Delsarte–Yudin bounds for 62 pure states on ℂP⁷ with the Gaussian core exp(−6r²)

N = 62 pure states of a system with 8 levels act as classical particles. Unit vectors x and y have the distance r = √(1 − |⟨x,y⟩|²). The energy E sums exp(−6r²) over all 1891 pairs, and E₀ is its minimum.

Bounds are rounded outwards (lower ones down, upper ones up). Gaps come from the printed bounds.

With t = |⟨x,y⟩|², a pair has f(t) = exp(6t − 6). The zonal polynomials of ℂP⁷ are P₁ = (8t − 1)/7, P₂ = (45t² − 18t + 1)/28, P₃ = (220t³ − 165t² + 30t − 1)/84, P₄ = (1001t⁴ − 1144t³ + 396t² − 44t + 1)/210, … By the addition theorem, each structure factor S_k = 1 + (1/31) Σ_pairs P_k(t) is a sum of squares. For h = Σ c_k P_k,
E = 1922 c₀ − 31 h(1) + Σ_pairs (f − h) + 31 Σ_(k≥1) c_k S_k,
so E₀ ≥ 1922 c₀ − 31 h(1) if h ≤ f and c₁, c₂, … ≥ 0.

Where should h touch f? The uniform moments are ⟨t^j⟩ = 1/8, 1/36, … If S₁ to S_m vanished, a particle's 61 partners would have Σ t^j = 62⟨t^j⟩ − 1 = 27/4, 13/18, … up to j = m. Rule m, the Gauss or Radau quadrature for these sums, puts w partners at each root t of a polynomial. As f's derivatives are nonnegative, its Hermite interpolant there is an h ≤ f. Each has c_k ≥ 0, and proves E₀ ≥ 31 Σ w f. The last column is the rule's own 1 + Σ w P_(m+1)(t), which no real configuration can make negative. All entries are calculated from the unrounded t and w.
m | polynomial | t (w) | f(t) | lower bound | S_(m+1)
1 | 244t − 27 | 0.111 (61) | 0.004815 | 9.104 | 0.040
At m = 2 the rule needs w = −2.1 at t = 0. Rule 1 has S₃ = 1.4, S₄ = 0.88, S₅ = 1.0, S₆ = 1.0, S₇ = 0.98, and nothing negative up to k = 12, so by duality those degrees add nothing.

The tangent at t = 0.11 is, to 6 decimals,
h = 0.004796 + 0.028775(t − 0.11)
= 0.001631 + 0.028775t
= 0.005227 + 0.025178 P₁.
Here f − h = (t − 0.11)² f⁽²⁾(ξ)/2 ≥ 0, h(1) = 0.03041 and E₀ ≥ 9.10.

The best of 1000 numerical descents has, numerically, 62 inequivalent sites, with t from 0.001 to 0.163. Its verified energy gives 9.104 ≤ E₀ ≤ 9.206. Random positions average 13.404, so the correlation energy (the amount that the upper bound saves) is 4.198. Relative to the correlation energy, the gap is 2.4% at degree 1.

Of the remaining gap of 0.102, Σ (f − h) supplies 98.4% (all shares are uncertified, and from unrounded values). Here the trial's pairs are assigned to the relaxed optimum's nearest shell in t:
r | partners, relaxed | partners, trial | share of gap
0.943 | 61.0 | 61 | 98.4%
The S_k supply 1.6%. Forbidding P_k at degree 1 adds the last column to the relative gap. A 0 means zero within the solvers' tolerance.
k | c_k | relaxed S_k | trial S_k | share of gap | loss
1 | 0.0253 | 0 | 0.0021 | 1.6% | 105%

No slack term can exceed the gap, so a ground state has every r ≥ 0.59 (by interval bounds on the last f − h; the trial's least is 0.915) and S₁ ≤ 0.102/(31c₁) ≤ 0.14.